Sums of squares for the cluster chain in a symmetry-breaking field

Each site n ∈ ℤ has a spin ½, with Pauli matrices Xₙ, Yₙ, Zₙ, and

H = Σₙ [−XₙZₙ₊₁Xₙ₊₂ − Xₙ − 0.5 Zₙ].

Bound the ground-state energy per site, e, by writing H as a constant plus squares.

Bounds are rounded outwards (lower ones down, upper ones up), but values after ≈ are rounded to the nearest. Gaps come from the printed numbers.

Term by term, e ≥ −2.5. Anticommuting terms do better: (−X₁Z₂X₃ − X₂)² = 2, which leaves −0.5Z₁, so e ≥ −0.5 − √2 ≥ −1.915.

A square A†A has a nonnegative mean, and a Pauli string's lies in [−1, 1]. Write ≃ for equality once summed over translates.
A = 3X₁ − 2Z₂ − 2X₁X₂ has A†A = 17 − 12X₂ − 12X₁Z₂ ≃ 17 − 12X₁ − 12X₁Z₂.
B = 6 − 3X₂ − 2Z₃ − 4X₁Z₂X₃ has B†B = 65 − 36X₂ − 24Z₃ + 12X₂Z₃ − 48X₁Z₂X₃ ≃ 65 − 36X₁ − 24Z₁ + 12X₁Z₂ − 48X₁Z₂X₃.
The summand of H is then ≃ (1/48) A†A + (1/48) B†B − 41/24, so e ≥ −41/24 ≈ −1.7083.

A better choice:
C = 2 − 2X₁ − 2X₂ + 2X₁X₂ + Z₂X₃ − X₁Z₂X₃ has C†C = 18 − 18X₁ − 16X₂ + 16X₁X₂ + 8Z₂X₃ − 8X₁Z₂X₃ ≃ 18 − 34X₁ + 16X₁X₂ + 8Z₁X₂ − 8X₁Z₂X₃.
D = 9 − 4Z₃ − 4X₂X₃ − 2Z₃X₄ − 6X₁Z₂X₃ has D†D = 153 − 72Z₃ + 16X₄ − 72X₂X₃ − 36Z₃X₄ − 108X₁Z₂X₃ ≃ 153 + 16X₁ − 72Z₁ − 72X₁X₂ − 36Z₁X₂ − 108X₁Z₂X₃.
The summand of H is then ≃ (1/32) C†C + (1/144) D†D − 13/8 − (7/144) X₁, so e ≥ −13/8 − 7/144 = −241/144 ≈ −1.6736.

Matrix-product states of bond dimension χ give e ≤ −1.626437 (χ = 2), −1.626487 (χ = 4) and −1.626488 (χ = 8 to 32). From its unrounded means, the best has ⟨C†C⟩ = 0.079 and ⟨D†D⟩ = 4.64. With their weights these contribute 0.0025 + 0.0322 = 0.0347 to its excess of about 0.0471 over −241/144, and the leftover strings the rest. The best product state found has −1.494228, which puts the correlation energy at about 0.132260. Gaps to −1.626488 below are fractions of that.

A semidefinite program finds the best squares built from all strings, of limited length, in a window of sites, with leftover terms of H bounded by their size:

most factors | most sites spanned | window | strings | e ≥ | gap | time
1 | 1 | 4 | 13 | −2.119 | 372% | 0.01 s
1 | 1 | 12 | 37 | −2.119 | 372% | 0.02 s
2 | 2 | 4 | 40 | −1.6300 | 2.7% | 0.02 s
2 | 2 | 10 | 112 | −1.62666 | 0.13% | 0.3 s
2 | 3 | 6 | 100 | −1.62668 | 0.15% | 0.2 s
3 | 3 | 4 | 112 | −1.6300 | 2.7% | 0.1 s
3 | 3 | 6 | 208 | −1.62668 | 0.15% | 2 s
2 | 3 | 10 | 184 | −1.626499 | 0.0083% | 2 s

So −1.626499 ≤ e ≤ −1.626488. The lower bound comes from the row (2, 3, 10), by a separate certificate that is not printed. The row (2, 2, 10) falls from −1.62666 to −1.62730 when the squares may not use XₙYₙ₊₁ anywhere, −1.62730 without YₙXₙ₊₁, −1.62722 without Xₙ, −1.62699 without YₙYₙ₊₁, −1.62689 without Yₙ, −1.62681 without XₙXₙ₊₁, −1.62672 without ZₙXₙ₊₁ and −1.62672 without XₙZₙ₊₁. Other strings, which it uses no more than these, were not tested.

uncertified mean | best row's optimum | trial state
XₙZₙ₊₁Xₙ₊₂ | 0.640 | 0.640
Xₙ | 0.744 | 0.744
Zₙ | 0.486 | 0.486
XₙXₙ₊₁ | 0.508 | 0.508
ZₙXₙ₊₁ | 0.545 | 0.545